Free energy of a spin-1/2 Heisenberg cluster on a wheel of 7 spokes

Quantum spins a, b, c, d, e, f, g, h of size 1/2 have H = ΣJ S·S′ = a·b + a·c + a·d + a·e + a·f + a·g + a·h − (b·c + b·h + c·d + d·e + e·f + f·g + g·h). With ħ and Boltzmann's constant 1, bound F = −T ln Z at T = 1.

Bounds are rounded outwards (lower ones down, upper ones up), and the gaps between them come from the printed numbers.

There are 2⁸ = 256 states. With X = S(S + 1) = 3/4, the means mₙ of Hⁿ over them are m₁ = 0, m₂ = ΣJ²XX′/3 = (7×(3/4)² + 7×(3/4)²)/3 = 21/8 and, with seven triangles, abc, abh, acd, ade, aef, afg and agh, m₃ = (2/3)ΣΠ(JX) − ΣJ³XX′/6 = (2/3)(−7×27/64) − 0/6 = −63/32. Exact integer traces give the next ones as 609/32, −4095/128, 6363/32, −250593/512.

Adding angular momenta, a·(b + c + d + e + f + g + h) ≥ −9/4, −c·(b + d) ≥ −1/2, −h·(b + g) ≥ −1/2, −e·(d + f) ≥ −1/2 and −f·g ≥ −1/4, so H ≥ −4. Likewise a·(b + c + d + e + f + g + h) ≤ 7/4, −c·(b + d) ≤ 1, −h·(b + g) ≤ 1, −e·(d + f) ≤ 1 and −f·g ≤ 3/4, so H ≤ 11/2.

Z/256 is the mean over the spectrum of φ(x) = exp(−x), whose derivatives alternate in sign. A Gauss, Radau or Lobatto rule replaces the spectrum by a few weighted nodes with the same first K moments. It fixes none, one or both of those two ends as nodes, and the others are the roots of an orthogonal polynomial. By Hermite's remainder it overestimates Z if it has a node at −4, and otherwise underestimates it.
K = 2: Radau gives (21/149) φ(−4) + (128/149) φ(21/32) ≈ 7.695 + 0.446, so F ≥ −7.643.
   Radau gives (242/263) φ(−21/44) + (21/263) φ(11/2) ≈ 1.483 + 0.0003, so F ≤ −5.939.
K = 3: Lobatto gives 0.10518 φ(−4) + 0.8663 φ(189/620) + 0.02848 φ(11/2) ≈ 5.743 + 0.639 + 0.0001, so F ≥ −7.399.
   Gauss, from the roots of 8x² + 6x − 21, gives 0.38725 φ((−3 − √177)/8) + 0.6127 φ((−3 + √177)/8) ≈ 2.972 + 0.169, so F ≤ −6.689.
K = 4: Radau, from the roots of 1328x² − 1084x − 2121, gives (455/7821) φ(−4) + 0.5280 φ(−0.9199) + 0.4138 φ(1.736) ≈ 3.176 + 1.325 + 0.073, so F ≥ −7.066.
   Radau, from the roots of 4064x² + 5908x − 9303, gives 0.29614 φ(−2.4054) + 0.6945 φ(0.9517) + 0.009341 φ(11/2) ≈ 3.282 + 0.268 + 4×10⁻⁵, so F ≤ −6.812.
K = 5: Lobatto, from the roots of 64178x² − 11949x − 114828, gives 0.04965 φ(−4) + 0.4393 φ(−1.248) + 0.5077 φ(1.434) + 0.003398 φ(11/2) ≈ 2.711 + 1.530 + 0.121 + 1×10⁻⁵, so F ≥ −7.019.
   Gauss, from the roots of 2080x³ + 2448x² − 13244x − 2331, gives 0.1479 φ(−3.109) + 0.5858 φ(−0.1714) + 0.266314 φ(2.10345) ≈ 3.313 + 0.695 + 0.032, so F ≤ −6.941.
K = 6: Radau, from the roots of x³ − 0.79590x² − 4.7570x + 2.0302, gives 0.036421 φ(−4) + 0.23801 φ(−2.034) + 0.56084 φ(0.4131) + 0.16473 φ(2.417) ≈ 1.989 + 1.819 + 0.371 + 0.015, so F ≥ −6.979.
   Radau, from the roots of x³ + 1.9349x² − 5.2654x − 2.8558, gives 0.12096 φ(−3.2761) + 0.525654 φ(−0.47894) + 0.352064 φ(1.8201) + 0.00131849 φ(11/2) ≈ 3.202 + 0.849 + 0.057 + 5×10⁻⁶, so F ≤ −6.958.

Twenty traces took 0.02 s. Gaps are relative to −T ln 256 − F, which is 1.43 at the last row's midpoint, and K = 11 is skipped.
K | F ≥ | F ≤ | gap
6 | −6.979 | −6.958 | 1.5%
7 | −6.9754 | −6.9712 | 0.29%
8 | −6.97344 | −6.97247 | 0.068%
9 | −6.97333 | −6.97319 | 0.0098%
10 | −6.973255 | −6.973231 | 0.0017%
12 | −6.97324981 | −6.97324934 | 3.3×10⁻⁵%
For the lower bound at K = 6, the bond-by-bond floor −7 gives −7.035.

The susceptibility has χT = tr M²e^(−H/T)/Z, with M = ΣSᶻ. The same rules bound that trace, on the spectrum weighted by M², and it is divided by the opposite bound on Z. The mean of M² over all states is ΣX/3 = 2, that of M²H is (2/9)ΣJXX′ = 0, and higher powers of H give 21/4, −483/64, 2975/64, −32165/256. With K = 12:
T | F ≥ | F ≤ | χT ≥ | χT ≤
4 | −22.528 | −22.527 | 2.010 | 2.011
2 | −11.810 | −11.809 | 2.083 | 2.084
1 | −6.974 | −6.973 | 2.493 | 2.494
1/2 | −5.135 | −5.134 | 3.377 | 3.379
1/4 | −4.499 | −4.493 | 3.87 | 3.98